Which solvable potential comes closest to the smeared Cornell potential for charmonium?

In the continuum in three dimensions, H = −0.625∇² + V(r), in GeV and GeV⁻¹, for two quarks of mass 1.6, with V(r) = −0.6 erf(0.5r)/r + 0.18r. With n radial nodes, bound the levels (n = 0, ℓ = 0), (n = 0, ℓ = 2), (n = 1, ℓ = 1) and (n = 2, ℓ = 0) by pointwise comparison with solvable potentials. Errors, in brackets, are relative to the kinetic energy.

Bounds are rounded outwards (lower ones down, upper ones up). Errors and the gap come from the printed numbers.

Let U be V plus the centrifugal term. If U − W ≥ c everywhere, min–max puts each level above c plus W's level, and U − W ≤ c puts it below. Each c is proved in interval arithmetic, for rounded parameters. Only some of the forms tried are listed. On each side the last is the best, leaving aside any that barely improves on a simpler one. Errors are measured from the middle of the node count's interval.

For n = 0, ℓ = 0, U = −0.6 erf(0.5r)/r + 0.18r, and a validated node count gives 0.3974 < E < 0.3975, with a kinetic energy near 0.252.
- The Coulomb form, W = 0.625[s(s − 1)/r² − b/r], has the level 0.625[−b²/(2n + 2s)²]. With s = 1 and b = 1.16: W = −0.725/r and U − W ≥ 0.4603, tightest at r ≈ 1.7. Adding 0.625[−(1.16/2)²] ≈ −0.2103 gives E ≥ 0.250 (59%).
- The Pöschl–Teller form, W = 0.625[α²s(s − 1)/sinh²(αr) − α²b(b + 1) sech²(αr)], has the level 0.625[−α²(b − s − 2n)²] if b > s + 2n. With α = 0.29, s = 0.96 and b = 4.13: W = −0.0020184/sinh²(0.29r) − 1.11363643125 sech²(0.29r) and U − W ≥ 0.9146, tightest at r ≈ 0.86 and 3.0. Adding 0.625[−(0.29·3.17)²] ≈ −0.5282 gives E ≥ 0.386 (4.5%).
- From below, the search found no gain from moving s away from 1 in the Coulomb form.
- The oscillator form, W = 0.625[s(s − 1)/r² + b²r²], has the level 0.625[b(4n + 2s + 1)]. With s = 1 and b = 0.291: W = 0.052925625r² and U − W ≤ −0.0997, tightest at r ≈ 2.3. Adding 0.625[0.291·3] ≈ 0.5456 gives E ≤ 0.446 (19%).
- The trigonometric Rosen–Morse form, W = 0.625[s(s − 1)α²/sin²(αr) − bα cot(αr)], has the level 0.625[−b²/(2n + 2s)² + α²(n + s)²] inside a wall at π/α. With α = 0.51, s = 1.41 and b = 1.4: W = 0.09397738125/sin²(0.51r) − 0.44625 cot(0.51r) and U − W ≤ 0.2715, tightest at r ≈ 0.98 and 3.1. Adding 0.625[0.7191² − (1.4/2.82)²] ≈ 0.1691 gives E ≤ 0.441 (17%).
- From above, the search found no gain from moving s away from 1 in the oscillator form.
The gap is 22%. This is how far the two best curves lie from U:
r | 0.56 | 1.2 | 2.1 | 3.2 | 4.5
probability inside r | 2% | 16% | 52% | 85% | 98%
Pöschl–Teller, below | 0.0170 | 0.0044 | 0.0066 | 0.0008 | 0.0472
trigonometric Rosen–Morse, above | 0.1648 | 0.0064 | 0.0182 | 0.0002 | 0.1569

For n = 0, ℓ = 2, U = −0.6 erf(0.5r)/r + 0.18r + 3.75/r², and a validated node count gives 1.00511 < E < 1.00512, with a kinetic energy near 0.432.
- Coulomb, with s = 3 and b = 4.87: W = 3.75/r² − 3.04375/r and U − W ≥ 1.3278, tightest at r ≈ 3.7. Adding 0.625[−(4.87/6)²] ≈ −0.4118 gives E ≥ 0.916 (21%).
- Pöschl–Teller, with α = 0.16, s = 2.81 and b = 9.58: W = 0.0813776/sinh²(0.16r) − 1.6217024 sech²(0.16r) and U − W ≥ 1.73345, tightest at r ≈ 2.6 and 4.9. Adding 0.625[−(0.16·6.77)²] ≈ −0.73333 gives E ≥ 1.0001 (1.2%).
- Oscillator, with s = 3 and b = 0.203: W = 3.75/r² + 0.025755625r² and U − W ≤ 0.1594, tightest at r ≈ 4.2. Adding 0.625[0.203·7] ≈ 0.8881 gives E ≤ 1.048 (9.9%).
- Trigonometric Rosen–Morse, with α = 0.24, s = 3.85 and b = 5.5: W = 0.39501/sin²(0.24r) − 0.825 cot(0.24r) and U − W ≤ 0.79621, tightest at r ≈ 2.7 and 5.1. Adding 0.625[0.924² − (5.5/7.7)²] ≈ 0.21473 gives E ≤ 1.0110 (1.4%).

For n = 1, ℓ = 1, U = −0.6 erf(0.5r)/r + 0.18r + 1.25/r², and a validated node count gives 1.1860 < E < 1.1861, with a kinetic energy near 0.481.
- Coulomb, with s = 2 and b = 4.84: W = 1.25/r² − 3.025/r and U − W ≥ 1.3228, tightest at r ≈ 3.7. Adding 0.625[−(4.84/6)²] ≈ −0.4067 gives E ≥ 0.916 (56%).
- Pöschl–Teller, with α = 0.15, s = 1.83 and b = 11.1: W = 0.02135953125/sinh²(0.15r) − 1.888734375 sech²(0.15r) and U − W ≥ 1.9136, tightest at r ≈ 6.2. Adding 0.625[−(0.15·7.27)²] ≈ −0.7432 gives E ≥ 1.170 (3.3%).
- Oscillator, with s = 2 and b = 0.181: W = 1.25/r² + 0.020475625r² and U − W ≤ 0.2682, tightest at r ≈ 5.0. Adding 0.625[0.181·9] ≈ 1.0181 gives E ≤ 1.287 (21%).
- Trigonometric Rosen–Morse, with α = 0.26, s = 2.81 and b = 4.41: W = 0.214887725/sin²(0.26r) − 0.716625 cot(0.26r) and U − W ≤ 0.8076, tightest at r ≈ 1.7 and 6.0. Adding 0.625[0.9906² − (4.41/7.62)²] ≈ 0.4040 gives E ≤ 1.212 (5.4%).

For n = 2, ℓ = 0, U = −0.6 erf(0.5r)/r + 0.18r, and a validated node count gives 1.3698 < E < 1.3699, with a kinetic energy near 0.534.
- Pöschl–Teller, with α = 0.16, s = 0.94 and b = 10.8: W = −0.0009024/sinh²(0.16r) − 2.03904 sech²(0.16r) and U − W ≥ 1.8827, tightest at r ≈ 0.80 and 6.7. Adding 0.625[−(0.16·5.86)²] ≈ −0.5494 gives E ≥ 1.333 (6.9%).
- Oscillator, with s = 1 and b = 0.167: W = 0.017430625r² and U − W ≤ 0.3545, tightest at r ≈ 5.7. Adding 0.625[0.167·11] ≈ 1.1481 gives E ≤ 1.503 (25%).
- Trigonometric Rosen–Morse, with α = 0.27, s = 1.92 and b = 3.51: W = 0.0804816/sin²(0.27r) − 0.5923125 cot(0.27r) and U − W ≤ 0.8893, tightest at r ≈ 1.1 and 7.0. Adding 0.625[1.0584² − (3.51/7.84)²] ≈ 0.5749 gives E ≤ 1.465 (18%).

By these comparisons, the step from (n = 0, ℓ = 2) up to (n = 1, ℓ = 1) is between 0.159 and 0.212, which proves their order.